Relaxation rate of a facilitated spin chain with additive rates

In equilibrium the sites of an infinite chain independently hold 0 or 1, with probabilities 1/4 and 3/4. Site i is redrawn at a rate equal to the number of the sets {i − 2, i − 1} and {i + 1, i + 2} that hold only 1's. Bound the generator's gap Δ.

All bounds are rounded outwards (lower ones down, upper ones up). The percentage width comes from the printed bounds.

Minus the generator is H = Σhᵢ, where hᵢ = g(1 − average over site i), and the rate g depends on the context, which is written with a dot for that site. A site with 11 on its right is always mobile, so that string can spread to free any site, and only constants are invariant.

On 2 free sites (in parentheses) between fixed ones, the nonzero blocks of H are
00(00,01,10,11)11 (and 3 more with this spectrum): [[3,−3,0,0], [−1,4,0,−3], [0,0,3,−3], [0,−1,−1,2]]/4, eigenvalues 0, 1/2, 1, 3/2
00(01,11)10 (and 3 more with this spectrum): [[3,−3], [−1,1]]/4, eigenvalues 0, 1
01(00,01,10,11)11 (and 1 more with this spectrum): [[3,−3,0,0], [−1,4,0,−3], [0,0,6,−6], [0,−1,−2,3]]/4, characteristic polynomial x(16x³ − 64x² + 75x − 24), eigenvalues 0, 0.523, 1.35, 2.13
01(01,10,11)10: [[3,0,−3], [0,3,−3], [−1,−1,2]]/4, eigenvalues 0, 3/4, 5/4
11(00,01,10,11)11: [[6,−3,−3,0], [−1,7,0,−6], [−1,0,7,−6], [0,−2,−2,4]]/4, characteristic polynomial x(4x − 7)(4x² − 17x + 16), eigenvalues 0, (17 − √33)/8, 7/4, (17 + √33)/8

On 3 free sites, the slowest blocks of H are
00(000,001,010,011,100,101,110,111)11 (and 3 more with this spectrum): [[3,−3,0,0,0,0,0,0], [−1,4,0,−3,0,0,0,0], [0,0,3,−3,0,0,0,0], [0,−1,−1,5,0,0,0,−3], [0,0,0,0,3,−3,0,0], [0,0,0,0,−1,4,0,−3], [0,0,0,0,0,0,6,−6], [0,0,0,−1,0,−1,−2,4]]/4, eigenvalues 0, 0.319, 0.514, 0.620, 1.16, …
01(000,001,010,011,100,101,110,111)11 (and 1 more with this spectrum): [[3,−3,0,0,0,0,0,0], [−1,4,0,−3,0,0,0,0], [0,0,3,−3,0,0,0,0], [0,−1,−1,5,0,0,0,−3], [0,0,0,0,6,−3,−3,0], [0,0,0,0,−1,7,0,−6], [0,0,0,0,−1,0,7,−6], [0,0,0,−1,0,−2,−2,5]]/4, characteristic polynomial x(4x − 7)(1024x⁶ − 8448x⁵ + 26752x⁴ − 41472x³ + 32860x² − 12417x + 1728), eigenvalues 0, 0.335, 0.579, 1.14, 1.43, …

Upper bounds. A test function Σₓe^(ikx)uₓ gives Δ ≤ f/S, its Dirichlet form over its variance, per site. Below, [w] is 1 where the string w occurs and 0 elsewhere. For u = [000000] at k = 0, f sums probability × rate × |change|² over one direction of each move that contributes: 00000(1→0)11 27/65536 × 1/4 × 1; 11(1→0)00000 27/65536 × 1/4 × 1. S is the Fourier sum of the covariances at all distances, and both come from unrounded values. The best few distinct bounds from each length of string, with k the best multiple of π/2 or π/3 for each u:
u | mean | covariance at distance 0, 1, … | k | S | f | Δ ≤
[0] | 1/4 | 3/16 | 0 | 3/16 | 27/128 | 9/8
[00] | 1/16 | 15/256, 3/256 | 0 | 21/256 | 27/512 | 9/14
[01] | 3/16 | 39/256, −9/256 | π | 57/256 | 135/512 | 45/38
[000] | 1/64 | 63/4096, 15/4096, 3/4096 | 0 | 99/4096 | 27/2048 | 6/11
[010] | 3/64 | 183/4096, −9/4096, 27/4096 | π | 255/4096 | 81/2048 | 54/85
[0000] | 1/256 | 255/65536, 63/65536, 15/65536, 3/65536 | 0 | 417/65536 | 27/8192 | 72/139
[00000] | 1/1024 | 0.000976, 0.000243, 0.0000601, 0.0000143, … | 0 | 1695/1048576 | 27/32768 | 288/565
[000000] | 1/4096 | 0.000244, 0.0000610, 0.0000152, 3.76×10⁻⁶, … | 0 | 6813/16777216 | 27/131072 | 384/757
Optimizing u on 2, 3, 7, 9 sites (2, 4, 64, 256 parameters, 0.5 s) gives Δ ≤ 0.637, 0.480, 0.277, 0.245 at k = 0.

Lower bounds. Let εₘ be the least nonzero level of m consecutive terms with the worst fixed boundary. Terms more than 2 apart commute, so their products are ≥ 0, and ‖h‖ ≤ 2. Squaring the block and adding its translates, as Knabe did, then gives Δ ≥ (mεₘ − 2² × 2)/(m − 2), which no length below makes positive. More flexibly, a semidefinite program makes Σᵢⱼhᵢhⱼ/(m − |i − j|) − γΣhᵢ/m + Y⊗1 − 1⊗Y ≥ 0 on the block, where Y acts on the excited states of m − 1 terms, within each class of strings that they connect. Over all translates Y cancels and only distant products are missing, so H² ≥ γH and Δ ≥ γ.
m | largest matrix | εₘ ≥ | that boundary | unknowns in Y | γ | seconds
3 | 8 | 0.3185 | 00…11 | 49 | fails (≈ −0.22) | 0.04
4 | 16 | 0.2337 | 00…11 | 263 | fails (≈ −0.0089) | 0.1
5 | 32 | 0.1918 | 00…11 | 1250 | 0.0647 | 1
6 | 64 | 0.1662 | 00…11 | 5611 | 0.0750 | 43
7 | 128 | 0.1493 | 00…11 | – | not run | 0.1
8 | 256 | 0.1372 | 00…11 | – | not run | 0.7

What mattered at m = 5. Each version of that inequality is limited by a worst block state (uncertified), whose products at distance 0, 1, … add up to about the best γ, in units of its energy. With Y = 0 it has 17, 17, 32, 17, 17% of its energy on successive terms (averaged over degenerate states), whereas Y forces equal shares.
version | % of its energy in the leading contexts | products by distance | γ
Y = 0 | 00·11: 20, 01·11: 20, 11·00: 20, 11·10: 20, the rest: 21 (100% in all before rounding) | 1.021, −0.451, −0.767, 0.047, 0.011 | none
no products beyond distance 2 | 01·11: 30, 11·10: 30, 10·11: 10, 11·01: 10, the rest: 20 | 1.079, −0.364, −0.763 | none
full | 01·11: 24, 11·10: 24, 10·11: 13, 11·01: 13, the rest: 26 | 1.0311, −0.3861, −0.6021, 0.0179, 0.0040 | 0.0647

So 0.0750 ≤ Δ ≤ 0.245, a width of 69% of the upper bound.